Ground-state bootstrap of a Kerr oscillator with three-photon driving

A bosonic mode a has, with no cut-off on the number of quanta,
  H = a†²a² − 0.5(a†³ + a³) − 0.1(a†³a + a†a³).
Bound its lowest eigenvalue E₀ on both sides.

Bounds, including derived ones, are rounded outwards (lower ones down, upper ones up). Widths and growth factors come from the printed numbers, and keep two significant digits.

Means are taken in a ground state, averaged over complex conjugation, so they are real. The equation of motion is
  [a, H] = −0.3a†²a + 2a†a² − 0.1a³ − 1.5a†²
For y(m, n) = ⟨a†ᵐaⁿ⟩, stationarity is the recursion
  −0.1(m − 3n) y(m + 2, n) + 2(m − n) y(m + 1, n + 1) − 0.1(3m − n) y(m, n + 2) + 1.5n y(m + 2, n − 1) − 1.5m y(m − 1, n + 2) + 0.3n(n − 1) y(m + 1, n − 1) + (m − n)(m + n − 1) y(m, n) − 0.3m(m − 1) y(m − 1, n + 1) + 1.5n(n − 1) y(m + 1, n − 2) − 1.5m(m − 1) y(m − 2, n + 1) + 0.1n(n − 2)(n − 1) y(m, n − 2) − 0.1m(m − 2)(m − 1) y(m − 2, n) + 0.5n(n − 2)(n − 1) y(m, n − 3) − 0.5m(m − 2)(m − 1) y(m − 3, n) = 0
Some of its first cases, as ⟨[O, H]⟩ = 0, are
  O = a: −0.1⟨a³⟩ + 1.7⟨a†a²⟩ − 1.5⟨a²⟩ = 0
  O = a²: −0.2⟨a⁴⟩ + 4⟨a†a³⟩ − 0.6⟨a†²a²⟩ − 3⟨a†a²⟩ + 2⟨a²⟩ − 0.6⟨a†a⟩ − 3⟨a⟩ = 0
  O = a†a²: 0.1⟨a†a⁴⟩ + 1.5⟨a†²a³⟩ + 1.5⟨a⁴⟩ − 3⟨a†a³⟩ + 1.4⟨a†a²⟩ − 3⟨a²⟩ = 0
  O = a³: −0.3⟨a⁵⟩ + 6⟨a†a⁴⟩ − 0.9⟨a†²a³⟩ − 4.5⟨a†²a²⟩ + 6⟨a³⟩ − 1.8⟨a†a²⟩ − 9⟨a†a⟩ − 0.6⟨a⟩ − 3 = 0
No operator lowers the ground energy, so ⟨O†[H, O]⟩ ≥ 0:
  O = a: 0.4⟨a†a³⟩ − 2⟨a†²a²⟩ + 1.5⟨a³⟩ ≥ 0
  O = a†: −0.4⟨a†a³⟩ + 2⟨a†²a²⟩ − 1.5⟨a³⟩ − 0.6⟨a²⟩ + 4⟨a†a⟩ ≥ 0
  O = a†a: 0.4⟨a†a³⟩ + 4.5⟨a³⟩ ≥ 0
  O = a²: 0.8⟨a†²a⁴⟩ − 4⟨a†³a³⟩ + 3⟨a†a⁴⟩ + 0.6⟨a†a³⟩ − 2⟨a†²a²⟩ + 3⟨a³⟩ ≥ 0
  O = a†²: −0.8⟨a†²a⁴⟩ + 4⟨a†³a³⟩ − 3⟨a†a⁴⟩ − 4.6⟨a†a³⟩ + 26⟨a†²a²⟩ − 9⟨a³⟩ − 4.8⟨a²⟩ + 32⟨a†a⟩ + 4 ≥ 0

For a short certificate, H equals −0.78 + v†Gv, where the positive pivots of G's Gaussian elimination show that it is a sum of squares:
  v = (a², a†a, a, a†, 1), G = [0.856, −0.1, −0.106, −0.5, −0.05; −0.1, 0.144, 0.0723, 0.0337, −0.242; −0.106, 0.0723, 0.042, 0.05, −0.109; −0.5, 0.0337, 0.05, 0.298, 0.0753; −0.05, −0.242, −0.109, 0.0753, 0.482], pivots ≈ 0.86, 0.13, 0.0017, 0.0010, 0.0078
So E₀ ≥ −0.78.

By themselves, squares O†O with O above degree 2 add nothing, since their leading terms can't cancel. They count in the rows that impose both ⟨O†O⟩ ≥ 0 and ⟨O†[H, O]⟩ ≥ 0. The table has the least and greatest ⟨H⟩ that the constraints allow, for all O up to a degree, from exactly checked semidefinite duals. The width between them is relative to 0.410, the best upper bound's gain over the best coherent state, whose energy is about −0.206.

constraints | free moments | lower | upper | width | seconds
squares only | 8 | −0.712 | none | — | 0.01
both, degree 2 | 9 | −0.712 | −0.186 | 1.3 | 0.02
both, degree 3 | 12 | −0.627 | −0.285 | 0.83 | 0.04
both, degree 4 | 15 | −0.6160537 | −0.314 | 0.74 | 0.06
both, degree 5 | 18 | −0.616043941 | −0.616043915 | 6.3×10⁻⁸ | 0.1

A trial state with 70 oscillator states gives E₀ ≤ −0.616043940. With constraints left out at degree 4, each bound's distance from the opposite end of the best interval, [−0.616043941, −0.616043940], grows by the factor in brackets:

restriction | lower | upper
O above degree 2 only annihilates | −0.710 (×9600) | −0.209 (×1.3)
O above degree 2 has at most one creation operator | −0.634 (×1800) | −0.286 (×1.1)
⟨O†[H, O]⟩ ≥ 0 only to degree 3, stationarity kept | −0.616138 (×9.6) | −0.314 (×1.0)
⟨O†O⟩ only to degree 3 | −0.627 (×1100) | −0.297 (×1.1)

With ⟨H⟩ at most the trial state's energy, the constraints bound other means, beside uncertified values.

mean of | certified at degree 4 | an optimum with squares only
a†a | [1.16119, 1.16124] | 1.57
a†²a² | [0.91378, 0.91382] | 1.17
a† + a | [1.01866, 1.01876] | 0.91
a†² + a² | [1.04907, 1.04915] | 1.01

The best coherent state, rounded to a = 0.9, gives E₀ ≤ −0.204. On the Fock states |0⟩, |1⟩, |2⟩, |3⟩, |4⟩,
  H = [0, 0, 0, −0.5√6, 0; 0, 0, 0, −0.1√6, −√6; 0, 0, 2, 0, −0.4√3; −0.5√6, −0.1√6, 0, 6, 0; 0, −√6, −0.4√3, 0, 12],
and the vector (0.17, 1, 0.06, 0.07, 0.2) gives E₀ ≤ −0.50. The ratio ⟨a†²a²⟩/⟨a†a⟩² is in [0.6776, 0.6778], so the number distribution is narrower than Poisson's.